Is there a complete gap above band 1 of a square lattice with plane group p4mm?

An atom in the infinite continuum has H = −∇² + V with

V = 0.8 (cos x + cos y) + 0.6 cos x cos y + 0.4 (cos 2x + cos 2y).

Lengths are in units of a/2π and energies of (2πħ/a)²/2m, for a square of side a. Reciprocal vectors G = (h, j) have integer entries, and |G|² = h² + j². Bound Δ = min E₂(k) − max E₁(k), over the whole Brillouin zone of the primitive cell.

Bounds are rounded outwards (lower ones down, upper ones up), and squared distances are rounded up. Percentages and bounds on Δ come from the printed numbers, unless marked “before rounding” or “by slope”.

Term by term V ≥ −(0.8×2 + 0.6×1 + 0.4×2) = −3, and subdividing the cell proves V ≥ v = −1.1. Treated as separate oscillators (uncertified), the wells give no gap above band 1, to the digits shown.

well at (in units of π) | per primitive cell | V | curvatures κ | quanta √(2κ) | lowest level
(0.62, 0.62) | 4 | −1.09 | 0.868, 1.91 | 1.32, 1.95 | 0.55

Symmetry and time reversal leave 1/8 of the zone, a triangle with corners Γ = (0, 0), X = (1/2, 0) and M = (1/2, 1/2), where |k|² ≤ 1/2. Plane waves up to a cutoff give upper bounds. On the rest H(k) ≥ d(G) = (|G| − |k|max)² − 1.1. If every d exceeds 0.6, subtracting Σ V|G⟩⟨G|V/(d − 0.6) over them (Schur) gives a lower matrix, whose levels below 0.6 are lower bounds at every k. Where a coarse search puts the edges, the two matrices give:

G² up to | waves | least d | E₁ at M | E₂ at X
2 | 9 | (√4 − 0.707)² − 1.1 ≈ 0.57 | ≤ −0.152, no lower bound | ≤ 0.212, no lower bound
5 | 21 | (√8 − 0.707)² − 1.1 ≈ 3.4 | [−0.173, −0.161] | [0.1484, 0.1558]
13 | 45 | (√16 − 0.707)² − 1.1 ≈ 9.7 | [−0.168267, −0.168236] | [0.15202, 0.15217]
29 | 97 | (√32 − 0.707)² − 1.1 ≈ 23.4 | [−0.168259, −0.168258] | [0.152055, 0.152056]

With 97 waves, the symmetry points and corners show that Δ ≤ 0.153 + 0.169 = 0.322:

k | levels for V = 0 | E₁ | E₂
Γ | 0, 1 (×4) | [−0.367, −0.366] | [0.540, 0.541]
X | 1/4 (×2) | [−0.276, −0.275] | [0.152, 0.153]
M | 1/2 (×4) | [−0.169, −0.168] | [0.198, 0.199]

In between, use that H(k) − |k|² is affine in k. Cut the domain into six cells and freeze the lowest state of each centre. Its energy is at least E₁ and convex in k, so the corners prove E₁ ≤ −0.157:

corners | top Ritz value there
Γ, X, (1/4, 1/4) | −0.332, −0.194, −0.276
(1/4, 1/4), X, (1/2, 1/4) | −0.243, −0.251, −0.214
(1/4, 1/4), (1/2, 1/4), (3/8, 3/8) | −0.268, −0.199, −0.204
(3/8, 3/8), (1/2, 1/4), (1/2, 3/8) | −0.194, −0.220, −0.184
(3/8, 3/8), (1/2, 3/8), (7/16, 7/16) | −0.203, −0.180, −0.177
(7/16, 7/16), (1/2, 3/8), M | −0.176, −0.181, −0.157

For E₂, cut the domain afresh, and in each cell add to the lower matrix a large multiple of the projector on the centre's lowest state. That has rank one, so the least eigenvalue μ is still at most E₂. For any point c, μ − |k − c|² is concave in k, so its least value at the corners bounds the whole cell. With rounded entries this gives E₂ ≥ 0.130:

corners | μ there | c | squared distance to c | least difference
Γ, (1/4, 0), (1/4, 1/4) | 0.528, 0.305, 0.309 | (0.25, 0.12) | 0.077, 0.015, 0.017 | 0.290
(1/4, 0), (3/8, 0), (3/8, 1/8) | 0.301, 0.194, 0.200 | (0.38, 0.04) | 0.019, 0.002, 0.008 | 0.192
(1/4, 0), (3/8, 1/8), (1/4, 1/4) | 0.307, 0.195, 0.303 | (3/8, 1/8) | 0.032, 0, 0.032 | 0.195
(1/4, 1/4), X, (1/2, 1/4) | 0.272, 0.137, 0.159 | (0.5, 0.08) | 0.092, 0.007, 0.029 | 0.130
(1/4, 1/4), (1/2, 1/4), M | 0.294, 0.157, 0.140 | (0.5, 0.41) | 0.089, 0.026, 0.009 | 0.131
(3/8, 0), X, (3/8, 1/8) | 0.193, 0.137, 0.199 | X | 0.016, 0, 0.032 | 0.137

Conversely, E₁ ≥ −0.16825846 at M and E₂ ≤ 0.15205566 at X, so Δ ≤ 0.32031412. The slack is the distance to that, as a share of its size. Now bisect the worst cell repeatedly, each half keeping its parent's bound if that is better. Here the corner values and distances aren't rounded. For comparison, the last column uses only that √(E + 1.1) has slope at most 1 in k, with at least as many cells.

cells | max E₁ ≤ | min E₂ ≥ | Δ ≥ | slack | time | Δ ≥, by slope
1 + 1 | −0.023 | 0.028 | 0.051 | 84% | 8 ms | −1.012
6 + 6 | −0.157 | 0.130 | 0.287 | 10% | 63 ms | −0.240
24 + 24 | −0.16825 | 0.15172 | 0.31997 | 0.11% | 0.3 s | 0.102
24 + 100 | −0.16825839 | 0.15205564 | 0.32031403 | 2.8×10⁻⁵% | 0.9 s | 0.253

So 0.32031403 ≤ Δ ≤ 0.32031412, and the gap is complete. Before rounding, the cutoff's uncertainty in the two levels behind the upper bound makes up 34% of this interval. Discarding the cells whose bounds rule them out puts the maximum within 0.00025 of M and the minimum within 0.00049 of X, up to symmetry, so the gap is indirect.

The same proof at other depths gives:

V scaled by | max E₁ | min E₂ | Δ
0.25 | [0.336, 0.337] | [0.304, 0.305] | [−0.033, −0.031]
0.5 | [0.170, 0.171] | [0.290, 0.291] | [0.119, 0.121]
0.75 | [0.001, 0.002] | [0.234, 0.236] | [0.232, 0.235]
1 | [−0.16825846, −0.16825839] | [0.15205564, 0.15205566] | [0.32031403, 0.32031412]

The gap opens between 0.25 and 0.5 times this depth.